Bazley against Temple for masses 1, 1 and 10 and charges −1, −1 and 6

In the 3D continuum (ħ = 1), three particles with masses 1, 1 and 10 and charges −1, −1 and 6 have
H = p₁²/2 + p₂²/2 + p₃²/20 + 1/r₁₂ − 6/r₁₃ − 6/r₂₃.
E is the bottom of the spectrum at zero total momentum, with no exchange symmetry imposed.

Final and intermediate bounds are rounded outwards (lower ones down, upper ones up). Gaps come from the printed bounds.

1. Bazley's projection. Dropping p₃²/20 leaves the masses 1 and 1 around a fixed centre. Without 1/r₁₂ the ground state is exp(−6r₁₃ − 6r₂₃), at −18 − 18 = −36, and the next level is 27/2 higher. That alone gives E ≥ −36. The bare ground state has ⟨r₁₂⟩ = 35/(16·6) = 35/96, so by Cauchy–Schwarz 1/r₁₂ is at least 1/(35/96) times its projector. That lifts this one state and leaves the next level where it is.
E ≥ −36 + min(1/(35/96), 27/2) = −1164/35 ≥ −33.258. It also shows that H's second level is at least −22.5.

2. Unscreened exponents. For ψ = exp(−5.45r₁₃ − 5.45r₂₃),
Hψ/ψ = −32.67275 − 0.005/r₁₃ − 0.005/r₂₃ + 1/r₁₂ − 2.97025·cos θ, with θ the angle at 3.
1/r₁₃ has mean and standard deviation 5.45, and 1/r₂₃ has 5.45; cos θ has mean 0 and variance 1/3. These are independent.
⟨1/r₁₂⟩ = 5·5.45/8 = 3.40625
⟨1/r₁₂²⟩ = 2·5.45²/3 ≈ 19.80167, so Var(1/r₁₂) ≈ 8.1991
⟨1/(r₁₂r₁₃)⟩ = ⟨1/(r₁₂r₂₃)⟩ = 3·5.45²/4 ≈ 22.27688, so each covariance is about 3.7128
⟨cos θ/r₁₂⟩ = 5.45/8 = 0.68125
H's mean is −32.67275 − 0.005·5.45 − 0.005·5.45 + 3.40625, or −29.321, so E ≤ −29.321. Its variance, about (0.005·5.45)² + (0.005·5.45)² + 2.97025²/3 + 8.1991 − 0.01·3.7128 − 0.01·3.7128 − 5.9405·0.68125, is at most 7.021.
Temple's inequality, mean − variance/(second level − mean), gives E ≥ −29.321 − 7.021/(29.321 − 22.5) ≥ −30.351.

3. Screened exponents. For ψ = exp(−5.2r₁₃ − 5.2r₂₃),
Hψ/ψ = −29.744 − 0.28/r₁₃ − 0.28/r₂₃ + 1/r₁₂ − 2.704·cos θ.
1/r₁₃ has mean and standard deviation 5.2, and 1/r₂₃ has 5.2.
⟨1/r₁₂⟩ = 5·5.2/8 = 3.25
⟨1/r₁₂²⟩ = 2·5.2²/3 ≈ 18.0267, so Var(1/r₁₂) ≈ 7.4642
⟨1/(r₁₂r₁₃)⟩ = ⟨1/(r₁₂r₂₃)⟩ = 3·5.2²/4 = 20.28, so each covariance is about 3.38
⟨cos θ/r₁₂⟩ = 5.2/8 = 0.65
H's mean is −29.744 − 0.28·5.2 − 0.28·5.2 + 3.25, or −29.406, so E ≤ −29.406. Its variance, about (0.28·5.2)² + (0.28·5.2)² + 2.704²/3 + 7.4642 − 0.56·3.38 − 0.56·3.38 − 5.408·0.65, is at most 6.841.
Temple's inequality gives E ≥ −29.406 − 6.841/(29.406 − 22.5) ≥ −30.397.

4. Retuned exponents, aimed at Temple's bound. For ψ = exp(−5.34r₁₃ − 5.34r₂₃),
Hψ/ψ = −31.36716 − 0.126/r₁₃ − 0.126/r₂₃ + 1/r₁₂ − 2.85156·cos θ.
1/r₁₃ has mean and standard deviation 5.34, and 1/r₂₃ has 5.34.
⟨1/r₁₂⟩ = 5·5.34/8 = 3.3375
⟨1/r₁₂²⟩ = 2·5.34²/3 = 19.0104, so Var(1/r₁₂) ≈ 7.8715
⟨1/(r₁₂r₁₃)⟩ = ⟨1/(r₁₂r₂₃)⟩ = 3·5.34²/4 = 21.3867, so each covariance is about 3.5645
⟨cos θ/r₁₂⟩ = 5.34/8 = 0.6675
H's mean is −31.36716 − 0.126·5.34 − 0.126·5.34 + 3.3375, between −29.376 and −29.375, so E ≤ −29.375. Its variance, about (0.126·5.34)² + (0.126·5.34)² + 2.85156²/3 + 7.8715 − 0.252·3.5645 − 0.252·3.5645 − 5.70312·0.6675, is at most 5.885.
Temple's inequality gives E ≥ −29.376 − 5.885/(29.375 − 22.5) = −30.232.

Result: −30.232 ≤ E ≤ −29.406. Relative to the trial state's total binding, 29.406, the gaps are 22.4% (no repulsion), 13.1% (Bazley), 3.2% (Temple, unscreened exponents), 3.4% (Temple, screened exponents) and 2.8% (Temple, retuned exponents). A large basis gives −29.450 (uncertified), 0.782 above the lower bound and 0.044 below the upper. By Eckart's inequality, the ground state's weight in exp(−5.2r₁₃ − 5.2r₂₃) is at least (29.406 − 22.5)/(30.232 − 22.5) ≥ 0.89.

Second case. Three particles with masses 1, 1 and 20 and charges −1, −1 and 6 have
H = p₁²/2 + p₂²/2 + p₃²/40 + 1/r₁₂ − 6/r₁₃ − 6/r₂₃.

1. Bazley's projection. Dropping p₃²/40 leaves the masses 1 and 1 around a fixed centre. Without 1/r₁₂ the ground state is exp(−6r₁₃ − 6r₂₃), at −18 − 18 = −36, and the next level is 27/2 higher. That alone gives E ≥ −36. The bare ground state has ⟨r₁₂⟩ = 35/(16·6) = 35/96, so by Cauchy–Schwarz 1/r₁₂ is at least 1/(35/96) times its projector.
E ≥ −36 + min(1/(35/96), 27/2) = −1164/35 ≥ −33.258. It also shows that H's second level is at least −22.5.

2. Unscreened exponents. For ψ = exp(−5.71r₁₃ − 5.71r₂₃),
Hψ/ψ = −34.234305 − 0.0045/r₁₃ − 0.0045/r₂₃ + 1/r₁₂ − 1.630205·cos θ, with θ the angle at 3.
1/r₁₃ has mean and standard deviation 5.71, and 1/r₂₃ has 5.71; cos θ has mean 0 and variance 1/3. These are independent.
⟨1/r₁₂⟩ = 5·5.71/8 = 3.56875
⟨1/r₁₂²⟩ = 2·5.71²/3 ≈ 21.7361, so Var(1/r₁₂) ≈ 9.0001
⟨1/(r₁₂r₁₃)⟩ = ⟨1/(r₁₂r₂₃)⟩ = 3·5.71²/4 ≈ 24.4531, so each covariance is about 4.0755
⟨cos θ/r₁₂⟩ = 5.71/8 = 0.71375
H's mean is −34.234305 − 0.0045·5.71 − 0.0045·5.71 + 3.56875, between −30.717 and −30.716, so E ≤ −30.716. Its variance, about (0.0045·5.71)² + (0.0045·5.71)² + 1.630205²/3 + 9.0001 − 0.009·4.0755 − 0.009·4.0755 − 3.26041·0.71375, is at most 7.487.
Temple's inequality, mean − variance/(second level − mean), gives E ≥ −30.717 − 7.487/(30.716 − 22.5) ≥ −31.629.

3. Screened exponents. For ψ = exp(−5.4r₁₃ − 5.4r₂₃),
Hψ/ψ = −30.618 − 0.33/r₁₃ − 0.33/r₂₃ + 1/r₁₂ − 1.458·cos θ.
1/r₁₃ has mean and standard deviation 5.4, and 1/r₂₃ has 5.4.
⟨1/r₁₂⟩ = 5·5.4/8 = 3.375
⟨1/r₁₂²⟩ = 2·5.4²/3 = 19.44, so Var(1/r₁₂) ≈ 8.0494
⟨1/(r₁₂r₁₃)⟩ = ⟨1/(r₁₂r₂₃)⟩ = 3·5.4²/4 = 21.87, so each covariance is about 3.645
⟨cos θ/r₁₂⟩ = 5.4/8 = 0.675
H's mean is −30.618 − 0.33·5.4 − 0.33·5.4 + 3.375, or −30.807, so E ≤ −30.807. Its variance, about (0.33·5.4)² + (0.33·5.4)² + 1.458²/3 + 8.0494 − 0.66·3.645 − 0.66·3.645 − 2.916·0.675, is at most 8.330.
Temple's inequality gives E ≥ −30.807 − 8.330/(30.807 − 22.5) ≥ −31.810.

4. Retuned exponents, aimed at Temple's bound. For ψ = exp(−5.6r₁₃ − 5.6r₂₃),
Hψ/ψ = −32.928 − 0.12/r₁₃ − 0.12/r₂₃ + 1/r₁₂ − 1.568·cos θ.
1/r₁₃ has mean and standard deviation 5.6, and 1/r₂₃ has 5.6.
⟨1/r₁₂⟩ = 5·5.6/8 = 3.5
⟨1/r₁₂²⟩ = 2·5.6²/3 ≈ 20.9067, so Var(1/r₁₂) ≈ 8.6567
⟨1/(r₁₂r₁₃)⟩ = ⟨1/(r₁₂r₂₃)⟩ = 3·5.6²/4 = 23.52, so each covariance is about 3.92
⟨cos θ/r₁₂⟩ = 5.6/8 = 0.7
H's mean is −32.928 − 0.12·5.6 − 0.12·5.6 + 3.5, or −30.772, so E ≤ −30.772. Its variance, about (0.12·5.6)² + (0.12·5.6)² + 1.568²/3 + 8.6567 − 0.24·3.92 − 0.24·3.92 − 3.136·0.7, is at most 6.303.
Temple's inequality gives E ≥ −30.772 − 6.303/(30.772 − 22.5) ≥ −31.534.

Result: −31.534 ≤ E ≤ −30.807. Relative to the trial state's total binding, 30.807, the gaps are 16.9% (no repulsion), 8.0% (Bazley), 2.7% (Temple, unscreened exponents), 3.3% (Temple, screened exponents) and 2.4% (Temple, retuned exponents). A large basis gives −30.845 (uncertified). By Eckart's inequality, the ground state's weight in exp(−5.4r₁₃ − 5.4r₂₃) is at least (30.807 − 22.5)/(31.534 − 22.5) ≥ 0.919.